The best shape of cluster for the Hubbard model on a chain with triangles, hexagons and four sites per cell at n = 3/4

Spin-½ electrons move on an infinite one-dimensional lattice with sites A, B, C and D in each cell. Each cell's bonds, with the far end's cell offset in brackets, are of three types:
  α: A–B, A–C, B–D, C–D
  β: A–D
  γ: B–B(1), C–C(1)
Coordination numbers are 3 for A and D, and 4 for B and C.

  H = −Σ_bonds t T_ij + Σ_sites U d_i,

with T_ij = Σ_σ (c†_iσ c_jσ + h.c.), n_i = n_i↑ + n_i↓ and d_i = n_i↑ n_i↓. Here t = 1 and U = 6. There are n = 3/4 electrons per site, or 3 per cell, and e is the ground-state energy per site.

Which of these clusters of five sites gives the highest lower bound on e? Sites are named by position, so B1 is site B of cell 1.
  (a) A0 B0 D0 B1 B2
  (b) B0 A1 B1 D1 B2
  (c) A0 B0 D0 A1 B1
  (d) A0 B0 C0 D0 B1

Bounds are rounded outwards (lower ones down, upper ones up). Gaps come from the printed numbers.

Averaging a ground state over the lattice's symmetries keeps its energy and gives equivalent terms equal means. The equivalent sites are A ~ D and B ~ C. So if a cluster operator h has the same total coefficient, for each type of term, as one cell of H − μ Σ n_i, then 4e − 3μ = ⟨h⟩, which is at least the lowest level λ of h over all sectors of particle number and Sᶻ. Each bound has its own best μ, and a cluster's means refer to a mixture of the lowest states of h with the right density. A cell has four α bonds, one β bond and two γ bonds, so with the sites numbered as listed, equal weights are:
cluster | bonds | shape | weight of a bond (α, β, γ) | of a site (A, B)
(a) | α 12 23, β 13, γ 24 45 | triangle, two dangling sites | 2, 1, 1 | 1, 2/3
(b) | α 23 34, β 24, γ 13 35 | triangle, two dangling sites | 2, 1, 1 | 1, 2/3
(c) | α 12 23 45, β 13, γ 25 | triangle, two dangling sites | 4/3, 1, 2 | 2/3, 1
(d) | α 12 13 24 34, β 14, γ 25 | two triangles, one dangling site | 1, 1, 2 | 1, 2/3

Upper bounds come from trial states. Uncorrelated sites, filled at random so as to minimize just the on-site terms, have energy 0. A Hartree–Fock state in a doubled cell (local spins up to 0.33, hardly any net spin) gives e ≤ −0.8800. Matrix-product states of bond dimension 16, 40 and 100 give e ≤ −1.0522, −1.0874 and −1.0946. A gap is the distance from a lower bound to −1.0946, relative to the energy 1.0946 gained over the uncorrelated sites.

Each bound is at its best μ. N lists the particle numbers in one optimal mixture, with uncertified probabilities.
cluster | equal weights | optimized weights | gap | N | seconds
(a) | −1.6465 | −1.4327 | 31% | 3 (0.198), 4 (0.787), 5 (0.015) | 0.1
(b) | −1.4951 | −1.3430 | 23% | 3 (0.22), 4 (0.78) | <0.1
(c) | −1.5115 | −1.4319 | 31% | 3 (0.31), 4 (0.69) | 0.1
(d) | −1.4804 | −1.3711 | 25% | 3 (0.16), 4 (0.84) | 0.1

Cluster (b) is best after optimization, while with equal weights (d) is best. More bonds do not settle it: (d) has 6, against 5 in (b). Reweighting helps (a) most, by 0.2138.

The weights of (a), at μ = 1.44, round to
  h = −4(T_12 + T_23)/2 − T_13 − 1.96 T_24 − 0.04 T_45 + 12(d_1 + d_3)/2 + 11.38 d_2 + 0.67 d_4 − 0.05 d_5 − 2.88(n_1 + n_3)/2 − 3.21 n_2 + 0.31 n_4 + 0.02 n_5.
With 0, 1, 2, … electrons the lowest levels are about 0.00, −6.04, −9.88, −10.050, −10.051, −10.060, −9.91, −8.05, −3.16, 2.61, 12.48. The proved minimum gives e ≥ [−10.0599 + 1.44 × 3]/4 ≥ −1.4350. A separate certificate, not shown, has less rounded coefficients, and its own minimum over all particle numbers gives −1.4327.

The weights of (d), at μ = 0.75, round to
  h = −3.1(T_12 + T_24)/2 − 0.9(T_13 + T_34)/2 − T_14 − 2 T_25 + 12(d_1 + d_4)/2 + 8.71 d_2 + 0.82 d_3 + 2.47 d_5 − 1.5(n_1 + n_4)/2 − 1.79 n_2 + 0.06 n_3 + 0.23 n_5.
The levels are about 0.00, −4.47, −7.39, −7.732, −7.735, −6.87, −5.70, −2.46, 3.07, 9.32, 18.00. The proved minimum gives e ≥ [−7.7348 + 0.75 × 3]/4 = −1.3712. A separate certificate with less rounded coefficients gives −1.3711.

For (b), at μ = 1.19, h is the sum over rows of the coefficient times the average of the operators.
operators | equal share | mean at equal shares (uncertified) | optimized coefficient, rounded
d_i on B and C, total 12:
  d_1, d_5 | 2/3 | 0.01 | 0.78
  d_3 | 1/3 | 0.11 | 11.22
n_i on B and C, total −2.38:
  n_1, n_5 | 2/3 | 0.90 | 0.22
  n_3 | 1/3 | 0.80 | −2.6
The terms that leave no choice add −4(T_23 + T_34)/2 − T_24 − 2(T_13 + T_35)/2 + 12(d_2 + d_4)/2 − 2.38(n_2 + n_4)/2.
The levels are about 0.00, −5.43, −8.84, −8.941, −8.942, −8.62, −8.15, −6.60, −1.53, 4.38, 14.48. The proved minimum gives e ≥ [−8.9421 + 1.19 × 3]/4 ≥ −1.3431. A separate certificate with less rounded coefficients gives −1.3430. Equal weights let ⟨n_1⟩ exceed ⟨n_3⟩ by 0.10, and the optimum brings both to about 0.78.

The gap 0.2484 of (b) splits among the terms of H by the difference of their uncertified means:
term | coefficient per site | mean in the bound | in the best trial state | part of the gap
T_ij on α bonds | −1 | 1.0207 | 0.7755 | 0.245
T_ij on β bonds | −0.25 | 1.1880 | 1.1555 | 0.008
T_ij on γ bonds | −0.5 | 0.6797 | 0.6584 | 0.011
d_i on A and D | 3 | 0.0421 | 0.0367 | −0.016
d_i on B and C | 3 | 0.0628 | 0.0629 | 0.0003

Two shapes can share H, each adding its own λ. Pairing (b) with (d) gives −1.2738, and pairing it with (a) or (c) gains nothing at this precision.

Result: −1.2738 ≤ e ≤ −1.0946, a gap of 16%. The lower bound comes from pairing (b) with (d), by a separate certificate that is not shown. The best mean-field energy found, −0.8800, is too high by 0.2146 to 0.3938.

With U tripled, the optimized bounds become (a) −1.1115, (b) −1.0506, (c) −1.1037 and (d) −1.0237, so now (d) is best.